H₅⁴⁺ as an even chain of five, lowest π state: a two-sided bound from Temple's inequality, with the next level bounded by Sturmians

An electron moves around these fixed nuclei, with positions (x, y, z) in bohr:
  1: charge 1 at (0, 0, −2.8)
  2: charge 1 at (0, 0, −1.4)
  3: charge 1 at (0, 0, 0)
  4: charge 1 at (0, 0, 1.4)
  5: charge 1 at (0, 0, 2.8)
E is the lowest level that is odd in x. In atomic units, without the constant repulsion between the nuclei, H = −∇²/2 + V, where V is the sum over the nuclei of −(charge)/(distance from the nucleus). The lowest such state is χ = x times a positive function, as it has no nodes beyond those that its symmetry forces. Since ∇²χ = 0, ∇²(χf) = χΔf, where Δf = ∇²f + 2∇χ·∇f/χ.
A variational calculation with many Gaussians gives E ≈ −1.4853 (computed). It guides the search, but the proof does not rely on it. The task is to bound E from both sides, without a basis set. Proved bounds are rounded outwards at each step, and the window comes from the printed bounds.

Let E₁ be the next level among states that are odd in x and even in y and z, as the lowest one is. On these states (H − E)(H − E₁) ≥ 0, as no level lies between. For a trial state with mean ⟨H⟩ < E₁ and variance σ² = ⟨H²⟩ − ⟨H⟩², that gives
  ⟨H⟩ − σ²/(E₁ − ⟨H⟩) ≤ E ≤ ⟨H⟩ (Temple's inequality).
E₁ may be replaced by a proved lower bound that is still above ⟨H⟩, but not by a variational estimate, which is too high. So first bound E₁ from below.

Let T = (k² − ∇²)/2. By the Birman–Schwinger principle, H has as many levels below −k²/2 as −kT⁻¹V has eigenvalues above k. For one nucleus of charge Z, that operator's eigenvalues are Z/n, and its eigenfunctions are the Sturmians of shell n, which are hydrogen-like orbitals that all have the exponent k. Keep the shells n ≤ N on each nucleus, and raise its other eigenvalues to Z/(N + 1). In the inner product ⟨f|T|g⟩, that gives
  −kT⁻¹V ≤ C + F,
where the number C is the sum of Z/(N + 1) over the nuclei, and F is the sum of Z(1/n − 1/(N + 1)) times the projection on each shell that is kept. F has finite rank, so its eigenvalues are those of a small matrix of the Sturmians' overlaps. These are polynomials times exponentials, such as (1 + kR) exp(−kR) for two 1s Sturmians a distance R apart. If C plus F's second largest eigenvalue on these states is at most k, then E₁ ≥ −k²/2. Each step tries one more shell on each group of nuclei, up to N = 3, and keeps the best if it gains enough. Here are the smallest such k, rounded up, as shells are added, where N is listed for the groups of nuclei {1, 5}, {2, 4} and {3}:
  N | size of the matrix | C | k | F's two largest eigenvalues | −k²/2, rounded down
  2, 2, 2 | 3 | 1.667 | 1.82 | 0.315, 0.147 | −1.66
  3, 2, 2 | 5 | 1.500 | 1.71 | 0.394, 0.203 | −1.47 (kept)
  2, 3, 2 | 5 | 1.500 | 1.73 | 0.432, 0.226 | −1.50
  2, 2, 3 | 4 | 1.583 | 1.76 | 0.386, 0.174 | −1.55
  3, 3, 2 | 7 | 1.333 | 1.62 | 0.517, 0.279 | −1.32 (kept)
  3, 2, 3 | 6 | 1.417 | 1.64 | 0.467, 0.223 | −1.35
  3, 3, 3 | 8 | 1.250 | 1.55 | 0.606, 0.296 | −1.21 (kept)
At k = 1.55, the condition was verified in interval arithmetic, which proves E₁ ≥ −1.21.

Terms that are alike share a coefficient, and are written as sums:
  Σ is over all the nuclei
  Σ_B is over nuclei 2 and 4
  Σ_C is over nucleus 3
  Σ_K is over the pairs (1, 2) and (5, 4), 1.4 apart
  Σ_L is over the pairs (2, 3) and (4, 3), 1.4 apart
Inside a sum, a is the electron's distance from the first nucleus and b from the second. So |∇a| = 1 and Δa = 4/a, and c = ∇a·∇b is the cosine of the angle between the directions to the two nuclei. Also r² = x² + y² + z².

Now take ψ = χP, with P a combination of Slater-like functions, so that Hψ = χ(VP − ΔP/2). The variance is the mean square of Hψ/ψ − ⟨H⟩, the deviation of the local energy. The tables of regions show where that is large, but do not steer the search. Each round scans a fixed list of functions, with exponents and constants sized from the variational calculation, skipping any that are nearly combinations of those in use. Of the candidates that do not raise ⟨H⟩ too far, it keeps the one that gives the least σ². The others shown are sampled afterwards, favouring a low σ² or ⟨H⟩ but leaving out near-ties with the one kept. These rounds are only computed, and the last state is then treated rigorously.

Using the computed E, draw an exponent at random near 0.9√(−2E), and round it. Start with equal orbitals on all the nuclei, P = Σ(exp(−1.6a)).
Then ⟨H⟩ ≈ −1.349 and σ² ≈ 0.30. Temple's correction is about 0.30/0.14 ≈ 2.1.

Round 1. The variance comes from these regions:
  region | probability | share of σ² | mean deviation there
  within 0.5 of nucleus 1 or 5 | 1% | 26% | 3.3
  within 0.5 of nucleus 2 or 4 | 1% | 16% | 2.1
  within 0.5 of nucleus 3 | under 0.5% | 7% | 1.9
  in between | 95% | 50% | −0.04
  over 3 from every nucleus | 3% | 1% | −0.25
Some of the candidates have these Laplacians:
  f = exp(−1.6√(3 + r²)), Δf = (2.56r²/(3 + r²) + 1.6r²/((3 + r²)√(3 + r²)) − 8/√(3 + r²)) exp(−1.6√(3 + r²)).
  f = Σ_L((b² − a²) exp(−3b)), Δf = Σ_L((12a²/b − 24b − 9a² + 12ac + 9b²) exp(−3b)).
  f = z² exp(−3√(3 + r²)), Δf = (2 + 9r²z²/(3 + r²) + 3r²z²/((3 + r²)√(3 + r²)) − 27z²/√(3 + r²)) exp(−3√(3 + r²)).
  f = Σ_L((a + b) exp(−0.8a − 0.8b)), Δf = Σ_L((4/a − 3.2(a + b)/a + 4/b − 3.2(a + b)/b − 3.2(1 + c) + 1.28(1 + c)(a + b)) exp(−0.8a − 0.8b)).
With the coefficients that minimize σ² for each of the 90 candidates, the results include:
  function | its coefficient | ⟨H⟩ | σ²
  exp(−1.6√(3 + r²)) | 34 | −1.4750 | 0.0217
  Σ_L((b² − a²) exp(−3b)) | 0.12 | −1.3480 | 0.280
  z² exp(−3√(3 + r²)) | 86 | −1.3464 | 0.256
  Σ_L((a + b) exp(−0.8a − 0.8b)) | 2.1 | −1.4764 | 0.0137
Keep Σ_L((a + b) exp(−0.8a − 0.8b)). Rounded, P = Σ(exp(−1.6a)) + 2 Σ_L((a + b) exp(−0.8a − 0.8b)).
Then ⟨H⟩ ≈ −1.477 and σ² ≈ 0.014. Temple's correction is about 0.014/0.27 ≈ 0.052.

Round 2. The variance comes from these regions:
  region | probability | share of σ² | mean deviation there
  within 0.5 of nucleus 1 or 5 | under 0.5% | 17% | 1.5
  within 0.5 of nucleus 2 or 4 | under 0.5% | 2% | −0.06
  within 0.5 of nucleus 3 | under 0.5% | 2% | −0.31
  in between | 90% | 73% | −0.01
  over 3 from every nucleus | 10% | 6% | 0.09
Some of the candidates have these Laplacians:
  f = Σ_B(a² exp(−3a)), Δf = Σ_B((10 − 24a + 9a²) exp(−3a)).
  f = Σ_C(a² exp(−1.6a)), Δf = Σ_C((10 − 12.8a + 2.56a²) exp(−1.6a)).
  f = Σ_K((a + b) exp(−0.8a − 0.8b)), Δf = Σ_K((4/a − 3.2(a + b)/a + 4/b − 3.2(a + b)/b − 3.2(1 + c) + 1.28(1 + c)(a + b)) exp(−0.8a − 0.8b)).
  f = Σ_L(exp(−0.8a − 0.8b)/(a + b)), Δf = Σ_L((−3.2/(a(a + b)) − 3.2/(b(a + b)) + 1.28(1 + c)/(a + b) − 4/(a(a + b)²) − 4/(b(a + b)²) + 3.2(1 + c)/(a + b)² + 4(1 + c)/(a + b)³) exp(−0.8a − 0.8b)).
  f = Σ_L(exp(−0.8a − 0.8b)), Δf = Σ_L((−3.2/a − 3.2/b + 1.28(1 + c)) exp(−0.8a − 0.8b)).
With the coefficients that minimize σ² for each of the 89 candidates, the results include:
  function | its coefficient | ⟨H⟩ | σ²
  Σ_B(a² exp(−3a)) | 2.2 | −1.4790 | 0.0115
  Σ_C(a² exp(−1.6a)) | −1.4 | −1.4833 | 0.00786
  Σ_K((a + b) exp(−0.8a − 0.8b)) | no gain (meaning under about 1%)
  Σ_L(exp(−0.8a − 0.8b)/(a + b)) | 3.9 | −1.4798 | 0.00689
  Σ_L(exp(−0.8a − 0.8b)) | 5.4 | −1.4827 | 0.00352
Keep Σ_L(exp(−0.8a − 0.8b)). Rounded, P = Σ(exp(−1.6a)) + 3 Σ_L((a + b) exp(−0.8a − 0.8b)) + 5 Σ_L(exp(−0.8a − 0.8b)).
Then ⟨H⟩ ≈ −1.483 and σ² ≈ 0.0035. Temple's correction is about 0.0035/0.27 ≈ 0.013.

Round 3. The variance comes from these regions:
  region | probability | share of σ² | mean deviation there
  within 0.5 of nucleus 1 or 5 | under 0.5% | 7% | 0.5
  within 0.5 of nucleus 2 or 4 | under 0.5% | 3% | 0.06
  within 0.5 of nucleus 3 | under 0.5% | 6% | 0.21
  in between | 92% | 73% | −0.01
  over 3 from every nucleus | 8% | 11% | 0.07
Some of the candidates have these Laplacians:
  f = Σ_K(exp(−0.8a − 0.8b)), Δf = Σ_K((−3.2/a − 3.2/b + 1.28(1 + c)) exp(−0.8a − 0.8b)).
  f = Σ_L((b − a) exp(−1.6b)), Δf = Σ_L((−4/a + 4/b − 9.6 + 6.4a/b − 2.56a + 2.56b + 3.2c) exp(−1.6b)).
  f = Σ_L(a exp(−1.6b)), Δf = Σ_L((4/a − 6.4a/b + 2.56a − 3.2c) exp(−1.6b)).
  f = Σ_L(exp(−1.6a)/(2 + b)), Δf = Σ_L((−6.4/(a(2 + b)) + 2.56/(2 + b) − 4/(b(2 + b)²) + 3.2c/(2 + b)² + 2/(2 + b)³) exp(−1.6a)).
  f = Σ_K(exp(−1.6a)/(2 + b)), Δf = Σ_K((−6.4/(a(2 + b)) + 2.56/(2 + b) − 4/(b(2 + b)²) + 3.2c/(2 + b)² + 2/(2 + b)³) exp(−1.6a)).
With the coefficients that minimize σ² for each of the 88 candidates, the results include:
  function | its coefficient | ⟨H⟩ | σ²
  Σ_B(a² exp(−3a)) | 3.1 | −1.48429 | 0.00206
  Σ_K(exp(−0.8a − 0.8b)) | −34 | −1.48473 | 6.78×10⁻⁴
  Σ_L((b − a) exp(−1.6b)) | 0.26 | −1.48316 | 0.00299
  Σ_L(a exp(−1.6b)) | −0.39 | −1.48338 | 0.00279
  Σ_L(exp(−1.6a)/(2 + b)) | 1.3 | −1.48284 | 0.00333
  Σ_K(exp(−1.6a)/(2 + b)) | 1.0 | −1.48269 | 0.00348
Keep Σ_K(exp(−0.8a − 0.8b)). Rounded, P = Σ(exp(−1.6a)) − 27 Σ_L((a + b) exp(−0.8a − 0.8b)) − 70 Σ_L(exp(−0.8a − 0.8b)) − 34 Σ_K(exp(−0.8a − 0.8b)).
Then ⟨H⟩ ≈ −1.4847 and σ² ≈ 6.8×10⁻⁴. Temple's correction is about 6.8×10⁻⁴/0.27 ≈ 0.0025.

Round 4. The variance comes from these regions:
  region | probability | share of σ² | mean deviation there
  within 0.5 of nucleus 1 or 5 | under 0.5% | 2% | −0.11
  within 0.5 of nucleus 2 or 4 | under 0.5% | 6% | 0.07
  within 0.5 of nucleus 3 | under 0.5% | 4% | 0.08
  in between | 92% | 53% | −0.005
  over 3 from every nucleus | 8% | 35% | 0.05
Some of the candidates have these Laplacians:
  f = Σ_B(exp(−1.6a)/(5 + a)), Δf = Σ_B((−6.4/(a(5 + a)) + 2.56/(5 + a) − 4/(a(5 + a)²) + 3.2/(5 + a)² + 2/(5 + a)³) exp(−1.6a)).
  f = Σ_L(b exp(−1.6a)), Δf = Σ_L((4/b − 6.4b/a + 2.56b − 3.2c) exp(−1.6a)).
  f = Σ_L((a + b)² exp(−0.8a − 0.8b)), Δf = Σ_L((8(a + b)/a − 3.2(a + b)²/a + 8(a + b)/b − 3.2(a + b)²/b + 4(1 + c) − 6.4(1 + c)(a + b) + 1.28(1 + c)(a + b)²) exp(−0.8a − 0.8b)).
  f = Σ_K((a − b)² exp(−0.8a − 0.8b)), Δf = Σ_K((8(a − b)/a − 3.2(a − b)²/a − 8(a − b)/b − 3.2(a − b)²/b + 4(1 − c) + 1.28(1 + c)(a − b)²) exp(−0.8a − 0.8b)).
  f = Σ_C(a³ exp(−1.6a)), Δf = Σ_C((18a − 16a² + 2.56a³) exp(−1.6a)).
  f = Σ_C(exp(−1.6a)/(2 + a)), Δf = Σ_C((−6.4/(a(2 + a)) + 2.56/(2 + a) − 4/(a(2 + a)²) + 3.2/(2 + a)² + 2/(2 + a)³) exp(−1.6a)).
With the coefficients that minimize σ² for each of the 87 candidates, the results include:
  function | its coefficient | ⟨H⟩ | σ²
  Σ_B(exp(−1.6a)/(5 + a)) | 5.9 | −1.48475 | 6.53×10⁻⁴
  Σ_L(b exp(−1.6a)) | 0.90 | −1.48476 | 6.33×10⁻⁴
  Σ_L((a + b)² exp(−0.8a − 0.8b)) | 6.9 | −1.48517 | 3.26×10⁻⁴
  Σ_K((a − b)² exp(−0.8a − 0.8b)) | −0.56 | −1.48474 | 6.43×10⁻⁴
  Σ_C(a³ exp(−1.6a)) | 3.3 | −1.48519 | 2.94×10⁻⁴
  Σ_C(exp(−1.6a)/(2 + a)) | 11 | −1.48476 | 6.28×10⁻⁴
Keep Σ_C(a³ exp(−1.6a)). Rounded, P = Σ(exp(−1.6a)) − 77 Σ_L((a + b) exp(−0.8a − 0.8b)) − 175 Σ_L(exp(−0.8a − 0.8b)) − 90 Σ_K(exp(−0.8a − 0.8b)) + 3 Σ_C(a³ exp(−1.6a)).
Then ⟨H⟩ ≈ −1.4852 and σ² ≈ 3.0×10⁻⁴. Temple's correction is about 3.0×10⁻⁴/0.28 ≈ 0.0011.
In one more round, the best candidate needs very large coefficients, so stop here.

For the last state kept, integration with interval arithmetic on boxes, with separate bounds at the nuclei and far away, gives −1.48526 ≤ ⟨H⟩ ≤ −1.48514 and σ² ≤ 3.04×10⁻⁴. Temple's correction is at most 3.04×10⁻⁴/0.275 ≤ 0.00111, which proves −1.48637 ≤ E ≤ −1.48514, a window of 0.0012.